Temple's bound by hand for the lowest S level of charges −2, −3, +7 with masses 4, 1, ∞

Particles 1, 2 and 3 have charges −2, −3, +7 and masses 4, 1, ∞, and move in continuous space. With ħ = 1,
H = p₁²/8 + p₂²/2 − 14/r₁ − 21/r₂ + 6/r₁₂,
where r₁ and r₂ are measured from particle 3.
The S sector has L = 0 and even parity. Its continuum starts at E∞ = −392, the 1s energy of the pair (1, 3). Enclose its lowest level E₁ with a single exponential, relative to the binding energy B = E∞ − E₁.

Bounds are rounded outwards (lower ones down, upper ones up). Gaps and the final percentages come from the printed numbers.

The next level. Removing the positive term 6/r₁₂ lowers the first levels to −612.5 (1s1s), −447.12… (1s2s) and −416.5 (1s3s). On 1s1s and 1s2s, r₁₂ has the matrix D ≈ [0.07745, −0.02544; −0.02544, 0.2873], and by Cauchy–Schwarz 1/r₁₂ is at least the operator that is D⁻¹ on them and 0 elsewhere (Bazley's projection). Adding 6D⁻¹ to their energies gives [−532.71, 7.07; 7.07, −425.61], with eigenvalues −533.17 and −425.15. 1s3s and the higher states stay put, so, rounding down, E₂ ≥ −425.2. With no level in between, (H − E₁)(H + 425.2) ≥ 0, which is Temple's E₁ ≥ ⟨H⟩ − σ²/(−425.2 − ⟨H⟩) for a state with ⟨H⟩ < −425.2 and variance σ².

An uncorrelated function. Take φ = exp(−55.5r₁ − 17.5r₂), with θᵢ the angle at particle i:
Hφ/φ ≈ −538.156 − 0.125/r₁ − 3.5/r₂ + 6/r₁₂.
Here ⟨1/r₁⟩ = 55.5, ⟨1/r₂⟩ = 17.5 and ⟨1/r₁₂⟩ ≈ 15.73, so ⟨H⟩ ≈ −538.156 − 6.938 − 61.250 + 94.380 = −511.964, which rounds up to −511.96. Also ⟨1/r₁₂²⟩ ≈ 445.4, ⟨1/r₁²⟩ = 6160.5, ⟨1/(r₁r₁₂)⟩ ≈ 915.4, ⟨1/r₂²⟩ = 612.5 and ⟨1/(r₂r₁₂)⟩ ≈ 409.9. The covariances of 1/r₁, 1/r₂ and 1/r₁₂ are
[3080, 0, 42.39; 0, 306.3, 134.6; 42.39, 134.6, 198.0].
Weighted by the coefficients in Hφ/φ, the diagonal gives 48 + 3752 + 7128 and the cross terms −5717, so σ² ≈ 5210. Subtracting 5210/86.76 gives −572.1 ≤ E₁ ≤ −511.96.

A correlated function. Take φ = exp(−56r₁ − 20.5r₂ + 3.4r₁₂):
Hφ/φ = −609.35 − 0.5/r₂ + 1.75/r₁₂ + 47.6 cos θ₁ + 69.7 cos θ₂.
Here ⟨1/r₂⟩ ≈ 17.43, ⟨1/r₁₂⟩ ≈ 15.10, ⟨cos θ₁⟩ ≈ 0.3303 and ⟨cos θ₂⟩ ≈ 0.9024, so ⟨H⟩ ≈ −609.350 − 8.715 + 26.425 + 15.722 + 62.897 = −513.021, which rounds up to −513.02. The covariances of 1/r₂, 1/r₁₂, cos θ₁ and cos θ₂ are
[316.7, 129.6, 2.314, −1.888; 129.6, 175.2, −0.4716, −1.288; 2.314, −0.4716, 0.2984, −0.02300; −1.888, −1.288, −0.02300, 0.04383].
Weighted by the coefficients in Hφ/φ, the diagonal gives 79 + 537 + 676 + 213 and the cross terms −751, so σ² ≈ 754. Subtracting 754/87.82 gives −521.61 ≤ E₁ ≤ −513.02.

For scale, a separate calculation with 91 Hylleraas terms gives −514.0561 ≤ E₁ ≤ −514.0538, whose upper end gives B ≈ 122. These are several choices of exp(−αr₁ − βr₂ + γr₁₂), some tuned on a coarse grid:
choice | α, β, γ | E₁ ≤ | σ² | E₁ ≥ | gap/B
hydrogenic | 56, 21, 0 | −502.68 | 9380 | −624 | 0.99
tuned for ⟨H⟩ at γ = 0 | 55, 16.5, 0 | −512.57 | 5385 | −574.3 | 0.51
tuned for Temple at γ = 0 | 55.5, 17.5, 0 | −511.96 | 5210 | −572.1 | 0.49
tuned for ⟨H⟩ | 55.5, 18, 1.85 | −513.60 | 1910 | −535.3 | 0.18
tuned for Temple | 56, 20.5, 3.4 | −513.02 | 754 | −521.61 | 0.070
exact cusps | 56, 21, 4.8 | −512.33 | 1457 | −529.06 | 0.14

One more term, ψ = (1 + t f) exp(−56r₁ − 20.5r₂ + 3.4r₁₂), with t chosen for the lower bound:
f | t | E₁ ≤ | σ² | E₁ ≥ | gap/B
r₁₂² | −4.4 | −512.1486 | 694 | −520.14 | 0.066
r₁r₂ cos θ₃ | 19 | −513.47 | 381 | −517.79 | 0.035
(r₁ − r₂)² | 1.6 | −513.20 | 718.4 | −521.37 | 0.067
r₂² | 7 | −513.329 | 679 | −521.04 | 0.063
The table leaves out f = r₁₂, r₁r₂, r₁, r₂ and (r₁₂ − r₂), each of which removes under 3% of the lower bound's error. For f = r₁r₂ cos θ₃, in Lehmann's form, E₁ ≥ −425.2 + ‖(H + 425.2)ψ‖²/⟨ψ|H + 425.2|ψ⟩ ≈ −425.2 − (8467 − 33.85t + 0.8407t²)/(87.82 + 0.02563t − 0.001462t²), which at t = 19 is at least −517.79.

Measured from −514.0538, that function's upper bound is 0.48% of B higher and its lower bound 3.1% lower, against 81% without repulsion. Bazley's small matrix itself gives E₁ ≥ −533.2, which is 16% lower.